Zero-point energy of ⁹Be²⁸Si⁺ from local energies

The ²Π state of ⁹Be²⁸Si⁺, not rotating and with electron spin ignored, is modelled in cm⁻¹ on the whole line by

H = −3.561 d²/dx² + V, V = 13340y² − 1300y³ + 1400y⁴, y = 1 − e⁻ˣ < 1.

Here x = 1.2(r − 2.325) for a bond length r in Å, and the reduced mass 6.8164 u gives the kinetic coefficient K = 3.561. V was fitted to CCSD(T)/def2-TZVPP energies from 1.97 to 2.94 Å (rms error 5 cm⁻¹ about its unrounded minimum) and made to keep a single well outside that range; the rounded numbers define H.

Enclose the lowest eigenvalue E₀, and test the spectroscopic formulas for ⁹Be²⁸Si⁺ against it. All claims are about this model, not about experiment.

Bounds, including any figure marked "at least", are rounded outwards (lower ones down, upper ones up). Slacks and percentages come from the printed numbers.

Expanding, V = 13340(x² − 1.097x³ + 0.8345x⁴ + …). Perturbation theory then gives levels Y₀₀ + ωₑ(v + ½) − ωₑxₑ(v + ½)², with ωₑ = 2√(3.561·13340) = 435.90705, ωₑxₑ = 3.58437 and Dunham's constant Y₀₀ = 0.17612.

A Morse curve D(y − η)² has levels (2v + 1)√(KD)(1 − η) − K(v + ½)². With D = 13050 and η = 0.00021, V minus that curve is about −0.0005755 + 5.481y + 290y² − 1300y³ + 1400y⁴, which is at least −0.026 (lowest at y = −0.009). So

E₀ ≥ √(3.561·13050)·0.99979 − 3.561/4 − 0.026 ≥ 214.60.

For A = d/dx + W(y), H = K A†A + U with U = V − KW² + K(1 − y)dW/dy, so E₀ ≥ min U. A linear W repeats the Morse comparison. A term wy² in W would cancel the −1300y³ at w ≈ −2.98, and keeps U bounded below for |w| < √(1400/3.561) = 19.8. Take

W = −0.5485 + 61.28y − 2.97y²,
U ≈ 217.147 + 0.01481y − 22.85y² − 3.785y³ + 1369y⁴.

U has minima 217.053 at y = −0.091 and 217.050 at y = 0.092, so E₀ ≥ 217.04. That removes 93% of the Morse bound's slack. It is still 0.19 under the best upper bound below, 217.2308566. In an uncertified grid solution the discarded K⟨A†A⟩ accounts for 0.00041 cm⁻¹, and the rest is the mean of U above the bound.

From above, take φ = exp(−60.83x − 61.4e⁻ˣ). Integrating by parts, 122.8⟨yⁿ⁺¹⟩ = (1.14 − n)⟨yⁿ⟩ + n⟨yⁿ⁻¹⟩, so ⟨y⟩ = 0.009283, ⟨y²⟩ = 0.0081539061, ⟨y³⟩ = 9.4091×10⁻⁵ and ⟨y⁴⟩ = 0.00019777. The kinetic energy is 3.561·60.83/2, and

E₀ ≤ ⟨H⟩ ≈ 108.30782 + 108.77311 − 0.12232 + 0.27688, at most 217.2355.

The local energy Hφ/φ ≈ 217.488 + 30.61y − 84.83y² − 1300y³ + 1400y⁴ has variance σ² = 6.4485. Also V ≥ 13070(y − 0.0006)² − 1, which puts E₁ above 637.8. Temple's inequality, E₀ ≥ ⟨H⟩ − σ²/(E₁ − ⟨H⟩), then lowers ⟨H⟩ by 6.4485/(637.8 − 217.2355) ≈ 0.01533, to E₀ ≥ 217.2201.

Now multiply φ by a polynomial F(y). Any positive ψ gives Barta's bound E₀ ≥ min Hψ/ψ, which is the factorization with W = −ψ′/ψ; a linear program chooses F for it. Temple's bound uses the F of lowest energy (Ritz's). Each slack is the distance below 217.2308566, relative to the anharmonic shift |E₀ − ωₑ/2| = 0.723.

degree ≤ | Barta | slack | Temple | slack | Ritz (upper) | time
0 | 86.47 | 18100% | 217.2201 | 1.5% | 217.2355 | 200 ms
2 | 199.69 | 2430% | 217.220 | 1.5% | 217.2355 | 400 ms
4 | 217.10 | 18% | 217.2308544 | 0.00030% | 217.2308569 | 500 ms
6 | 217.230819 | 0.0052% | 217.2308565 | 1.4×10⁻⁵% | 217.2308566 | 800 ms
8 | 217.230824 | 0.0045% | 217.2308565 | 1.4×10⁻⁵% | 217.2308566 | 1.2 s

Barta's certificate for degree ≤ 4 is F = 1 − 0.0208y + 0.046y² + 1.06y³ + 0.5y⁴. Its local energy dips to 217.110 at y = −0.106, 217.109 at y = 0.075 and 217.448 at y = 0.832, while φ has an rms width of 0.090 in y. Sturm's theorem shows that neither F nor (H − 217.1)(Fφ)/φ has a root with y ≤ 1.

Barta's bound passes Temple's for φ alone at degree 6. For ⁹Be²⁸Si⁺ the best enclosure is 217.2308565 ≤ E₀ ≤ 217.2308566 cm⁻¹. Hence ωₑ/2 = 217.954 is too high by at least 0.72, ωₑ/2 − ωₑxₑ/4 = 217.057 is too low by at least 0.17 and ωₑ/2 − ωₑxₑ/4 + Y₀₀ = 217.23355 is too high by at least 0.0026.

Gaps and ratios use the printed bounds unless stated. Intermediate decimals and uncertified values are each rounded from full precision, but the tested formulas use the printed constants. The final lower bound is the table's at degree 6, and the worked certificates are lower rungs.